Shooting with a truncated series for a Coulomb-plus-linear potential in three dimensions

(a) A particle in three dimensions has H = −∇² + V with V = 2r − 2/r (ħ²/2m = 1). E₀ is its lowest energy. Enclose E₀ with a few terms of a Taylor series.
(b) E₀ is its lowest energy with angular momentum ℓ = 2. The rest is as in (a).

(a) The ground state has no node, so work among radial states. Here ∇²ψ = ψ″ + 2ψ′/r, with weight r².

Solve (H − E)Pφ = 0 by a series P = Σcₙrⁿ with c₀ = 1, and cut it off, leaving (H − E)Pφ = Rφ. If P > 0 and R ≥ 0, Barta's inequality gives E₀ ≥ E. If R ≤ 0 up to a first zero of P, then Pφ cut off there is a trial state, and E₀ ≤ E.

With E = 3/4 and φ = e^(−r), n(n + 1)cₙ = (2n − 2)cₙ₋₁ − (7/4)cₙ₋₂ + 2cₙ₋₃. So c₁ = 0/2 = 0, c₂ = (−7/4)/6 = −7/24 and c₃ = (−7/6 + 2)/12 = 5/72. Stopping there,
  P = 5r³/72 − 7r²/24 + 1 = (r − 3)²(5r/72 + 1/9) + r²/72 + r/24 > 0
  R = 5r⁴/36 − 203r³/288 + 89r²/96 = (5/36)r²(r − 203/80)² + 1511r²/46080 ≥ 0
so E₀ ≥ 3/4 = 0.75.

With E = 1 and φ = e^(−3r/2), n(n + 1)cₙ = (3n − 2)cₙ₋₁ − (13/4)cₙ₋₂ + 2cₙ₋₃. So c₁ = 1/2, c₂ = (2 − 13/4)/6 = −5/24, c₃ = (−35/24 − 13/8 + 2)/12 = −13/144 and c₄ = (−65/72 + 65/96 + 1)/20 = 223/5760. Stopping there,
  P = 223r⁴/5760 − 13r³/144 − 5r²/24 + r/2 + 1 = (r − 3)²(223r²/5760 + 7r/54 + 1/9) + 107r³/8640 + 211r²/1920 > 0
  R = 223r⁵/2880 − 2353r⁴/7680 + 2189r³/5760 = (223/2880)r³(r − 2)² + 77r⁴/23040 + 9r³/128 ≥ 0
so E₀ ≥ 1.

With E = 5/4 and φ = e^(−2r), n(n + 1)cₙ = (4n − 2)cₙ₋₁ − (21/4)cₙ₋₂ + 2cₙ₋₃. So c₁ = 2/2 = 1, c₂ = (6 − 21/4)/6 = 1/8 and c₃ = (5/4 − 21/4 + 2)/12 = −1/6. Stopping there,
  P(4) = 1 + 4 + 2 − 32/3 < 0
  −R = r⁴/3 − 9r³/8 + 95r²/96 = (1/3)r²(r − 27/16)² + 31r²/768 ≥ 0 up to r = 4
so E₀ ≤ 5/4 = 1.25.

So 1.000 ≤ E₀ ≤ 1.250, a gap of 10% of the kinetic energy (2.45). Numerically (uncertified) E₀ ≈ 1.1558. On the same scale the lower bounds 0.750 and 1.000 miss it by 17% and 6.4%, and the upper by 3.8%.

(b) Writing ψ = r²Yf(r), with Y a spherical harmonic, makes f a radial function in 7 dimensions, with ∇²f = f″ + 6f′/r and weight r⁶.

With E = 21/4 and φ = e^(−2r), n(n + 5)cₙ = (4n + 6)cₙ₋₁ − (37/4)cₙ₋₂ + 2cₙ₋₃. So c₁ = 10/6 = 5/3 and c₂ = (70/3 − 37/4)/14 = 169/168. Stopping there,
  P = 169r²/168 + 5r/3 + 1 > 0
  R = 169r³/84 − 4013r²/672 + 197r/42 = (169/84)r(r − 3/2)² + 43r²/672 + 55r/336 ≥ 0
so E₀ ≥ 21/4 = 5.25.

With E = 6 and φ = e^(−2r), n(n + 5)cₙ = (4n + 6)cₙ₋₁ − 10cₙ₋₂ + 2cₙ₋₃. So c₁ = 10/6 = 5/3, c₂ = (70/3 − 10)/14 = 20/21, c₃ = (120/7 − 50/3 + 2)/24 = 13/126 and c₄ = (143/63 − 200/21 + 10/3)/36 = −247/2268. Stopping there,
  P(5) = 1 + 25/3 + 500/21 + 1625/126 − 154375/2268 < 0
  −R = 247r⁵/1134 − 1469r⁴/1134 + 2221r³/1134 = (247/1134)r³(r − 113/38)² + 311r³/9576 ≥ 0 up to r = 5
so E₀ ≤ 6.

So 5.25 ≤ E₀ ≤ 6.00, a gap of 29% of the kinetic energy (2.62). Numerically (uncertified) E₀ ≈ 5.726. On the same scale the lower bound misses it by 18%, and the upper by 10%.